A waveguide of width 3 with two bulges

x | 0 | 1 | 7 | 9 | 11 | 14 | 20
ceiling | 3 | 4 | 3 | 3 | 4 | 4 | 3
floor | 0 | −1 | 0 | 0 | −1 | −1 | 0

Two hard walls run straight between these heights, and level beyond them. Bound the eigenvalues λₙ of −∇² below the continuum.

Bounds are rounded outwards (lower ones down, upper ones up), and all levels with the potential V are rounded down. Gaps and percentages come from the printed numbers.

The continuum's edge is π²/9 = 1.096623. A cross-section of width w costs at least V = π²/w², so the lowest level of −f″ + Vf is a lower bound. Trial states f(x) times the local transverse ground state instead see W = V + (π²(a² + ab + b²)/3 + (a − b)²/4)/w², where a and b are the floor's and ceiling's slopes. So every level of −f″ + Wf is an upper bound (Born–Huang).

x | w | a, b | Ww²
0 to 1 | 3 to 5 | −1, 1 | 4π²/3 + 1 = 14.16
1 to 7 | 5 to 3 | 1/6, −1/6 | 109π²/108 + 1/36 = 9.989
7 to 9 | 3 | 0, 0 | π² = 9.870
9 to 11 | 3 to 5 | −1/2, 1/2 | 13π²/12 + 1/4 = 10.94
11 to 14 | 5 | 0, 0 | π² = 9.870
14 to 20 | 5 to 3 | 1/6, −1/6 | 109π²/108 + 1/36 = 9.989

At the energy edge − κ², the solution that decays on the left starts with f′/f = κ. By Sturm, a level lies lower exactly if f has a node or ends with f′/f < −κ. In unit steps, integrate with each step's least V at κ = 0.78, and with its largest W at κ = 0.73. The integration carries unrounded values.

to x | w there | least V | f′/f | largest W | f′/f
1 | 5 | 0.395 | 0.379 | 1.573 | 0.963
2 | 14/3 | 0.395 | 0.203 | 0.459 | 0.427
3 | 13/3 | 0.453 | 0.139 | 0.532 | 0.276
4 | 4 | 0.526 | 0.155 | 0.624 | 0.264
5 | 11/3 | 0.617 | 0.242 | 0.743 | 0.347
6 | 10/3 | 0.734 | 0.384 | 0.899 | 0.494
7 | 3 | 0.888 | 0.551 | 1.110 | 0.675
8 | 3 | 1.097 | 0.725 | 1.097 | 0.717
9 | 3 | 1.097 | 0.768 | 1.097 | 0.727
10 | 4 | 0.617 | 0.513 | 1.216 | 0.791
11 | 5 | 0.395 | 0.272 | 0.684 | 0.515
12 | 5 | 0.395 | 0.137 | 0.395 | 0.217
13 | 5 | 0.395 | 0.036 | 0.395 | 0.031
14 | 5 | 0.395 | −0.058 | 0.395 | −0.144
15 | 14/3 | 0.395 | −0.165 | 0.459 | −0.297
16 | 13/3 | 0.453 | −0.240 | 0.532 | −0.469
17 | 4 | 0.526 | −0.267 | 0.624 | −0.760
18 | 11/3 | 0.617 | −0.193 | 0.743 | −2.088
19 | 10/3 | 0.734 | 0.042 | 0.899 | node
20 | 3 | 0.888 | 0.382 | 1.110 | –

The first ends above −0.78 with no node, so no level is below 0.4882. The second has a node, so λ₁ ≤ 0.5638. These and finer steps give these levels, where with V only the first is a bound:

step | levels with V | with W
1 | 0.4963, 0.6177, 0.7413, 0.9643, 1.0331 | 0.5571, 0.7983, 0.8774
1/4 | 0.5126, 0.6590, 0.7799, 1.0130, 1.0739 | 0.5333, 0.7270, 0.8260, 1.0749
1/32 | 0.5181, 0.6736, 0.7924, 1.0287, 1.0853 | 0.5274, 0.7096, 0.8126, 1.0591

Cutting off a lead 1.5 widths down with a Robin wall of coefficient κ leaves a tail that costs at least its threshold minus κ². So λₙ is at least the smaller of that and the cut region's n-th level, which finite elements bound by Lehmann–Goerisch. The same functions, with tails that decay at the rate κ, give upper bounds. Binding is the edge minus the upper bound.

n | κ | lower | upper | binding/edge | gap/binding
1 | 0.7557 | 0.525404 | 0.525405 | 52.1% | 0.00018%
2 | 0.6315 | 0.697733 | 0.697736 | 36.4% | 0.00075%
3 | 0.537 | 0.808187 | 0.808189 | 26.3% | 0.00069%
4 | 0.2182 | 1.04897 | 1.04898 | 4.34% | 0.021%
5 | 0.02002 | 1.096215 | 1.096222 | 0.037% | 1.7%

Neumann cuts at x = 0 and 20 leave level 6 at or above 1.365, so exactly five levels lie below the edge. Of the binding energies of the first four, in steps of 1/32, V gives 101%, 106%, 105% and 143%, and W gives 100%, 97%, 98% and 79%.